Grand potential of free fermions on a two-dimensional net with coordination 4 and 6 at T = 1/2

The infinite net has sites A, B, C and D in each cell (r₁,r₂). The bonds are A–A(0,1), A–B, A–C, A–C(0,−1), A–D(−1,−1), B–C, B–D, B–D(0,−1), C–D, D–D(0,1) and their translates, where a bare letter means cell 0. Spinless fermions hop with the one-particle matrix h, whose elements are −1 on every bond, at zero chemical potential. With Boltzmann's constant 1, bound W = −T ln 2 − Ω, where Ω is the grand potential per site.

Bounds are rounded outwards (lower ones down, upper ones up), and the gaps between them come from the printed numbers.

Over h's eigenvalues ε, Ω = ⟨ε⟩/2 − T⟨ln 2cosh(ε/2T)⟩. So W is the mean of g(x) = (1/2) ln cosh(√x) over the spectrum of x = h². As a sum of T ln(1 + x/ν²) over Matsubara frequencies ν, g has derivatives of alternating sign. The absolute entries of h map the site weights (3, 2, 2, 3) to (15, 11, 11, 15), at most 11/2 times as much, so x ≤ 121/4.

Summing the squares in a row of hᵏ gives the diagonal of h²ᵏ.
At A and D, h²: 6×1² = 6; h⁴: 6² + 6×2² + 12×1² = 72; h⁶: 3×13² + 12² + 11² + 10² + 3×6² + 5² + 3×4² + 5×3² + 14×2² + 6×1² = 1160.
At B and C, h²: 4×1² = 4; h⁴: 4² + 4×2² + 10×1² = 42; h⁶: 12² + 11² + 10² + 9² + 6² + 2×5² + 4×4² + 3×3² + 8×2² + 13×1² = 668.

For k = 0, 1, …, the moments mₖ = ⟨xᵏ⟩ begin 1, 5, 57, 914, 17329, 360020, 7897212, 179347684. The means of (121/4 − x)xᵏ begin 101/4, 377/4, 3241/4, 20639/2, 656729/4, 2993393.

A Gauss, Radau or Lobatto rule replaces the spectrum by a few weighted nodes with the same moments up to order K, fixing none, one or both ends of x's range as nodes. The others are the roots of a polynomial that is orthogonal under the weight which vanishes at those ends. The rule integrates a Hermite interpolant of g, whose remainder has one sign, so rules with a node at 0 give lower bounds and the others upper bounds.
K = 1: Lobatto gives (101/121) g(0) + (20/121) g(121/4), so W ≥ 0.397.
   Gauss gives g(5), so W ≤ 0.778.
K = 2: Radau gives (32/57) g(0) + (25/57) g(57/5), so W ≥ 0.588.
   Radau gives 0.9522 g(377/101) + 0.04779 g(121/4) ≈ 0.600 + 0.115, so W ≤ 0.715.
K = 3: Lobatto gives 0.4723 g(0) + 0.5063 g(3241/377) + 0.02140 g(121/4) ≈ 0 + 0.5675 + 0.0514, so W ≥ 0.618.
   Gauss, from the roots of 32x² − 629x + 1321, gives 0.8246 g(2.391) + 0.1754 g(17.27) ≈ 0.370 + 0.304, so W ≤ 0.674.
K = 4: Radau, from the roots of 1321x² − 34547x + 152357, gives 0.36046 g(0) + 0.54515 g(5.616) + 0.094386 g(20.54) ≈ 0 + 0.459 + 0.181, so W ≥ 0.640.
   Radau, from the roots of 185212x² − 2947221x + 5057725, gives 0.76035 g(1.957) + 0.22936 g(13.96) + 0.010291 g(121/4) ≈ 0.291 + 0.349 + 0.025, so W ≤ 0.665.
K = 5: Lobatto, from the roots of 1011545x² − 22760967x + 84917081, gives 0.3187 g(0) + 0.54988 g(4.722) + 0.12615 g(17.78) + 0.0053137 g(121/4) ≈ 0 + 0.410 + 0.222 + 0.013, so W ≥ 0.645.
   Gauss, from the roots of 54919x³ − 1828093x² + 14036218x − 16175755, gives 0.6445 g(1.395) + 0.29699 g(9.3739) + 0.05847 g(22.52) ≈ 0.1863 + 0.3520 + 0.1185, so W ≤ 0.657.

Gaps are relative to the last row's midpoint, W ≈ 0.652, and some odd K are skipped.
K | W ≥ | W ≤ | gap/W
6 | 0.6499 | 0.6552 | 0.81%
7 | 0.6509 | 0.6536 | 0.41%
8 | 0.6517 | 0.6531 | 0.21%
10 | 0.65219 | 0.65252 | 0.051%
12 | 0.652305 | 0.652388 | 0.013%
14 | 0.652329 | 0.652352 | 0.0035%
16 | 0.6523367 | 0.6523425 | 0.00089%
18 | 0.6523385 | 0.6523401 | 0.00025%
20 | 0.65233907 | 0.65233950 | 6.6×10⁻⁵%
These rules and 20 exact moments took 0.3 s. The high-temperature series begins 5/4 − 19/8 + 457/45 − 294593/5040 ≈ −49.42, with growing terms. At K = 8, knowing only x ≤ 121/2 gives W ≤ 0.6534, and having no ceiling W ≤ 0.6536, which multiply the gap by 1.2 and 1.4.

The derivatives of ½√x tanh(√x/2T) and of √x alternate too. At K = 20, the first gives the energy −0.8890470 ≤ ⟨H − μN⟩ ≤ −0.8890416 per site, hence for the entropy s = (⟨H − μN⟩ − Ω)/T, 0.219731 ≤ s ≤ 0.219743. The second gives −0.9501 ≤ Ω ≤ −0.9419 at T = 0.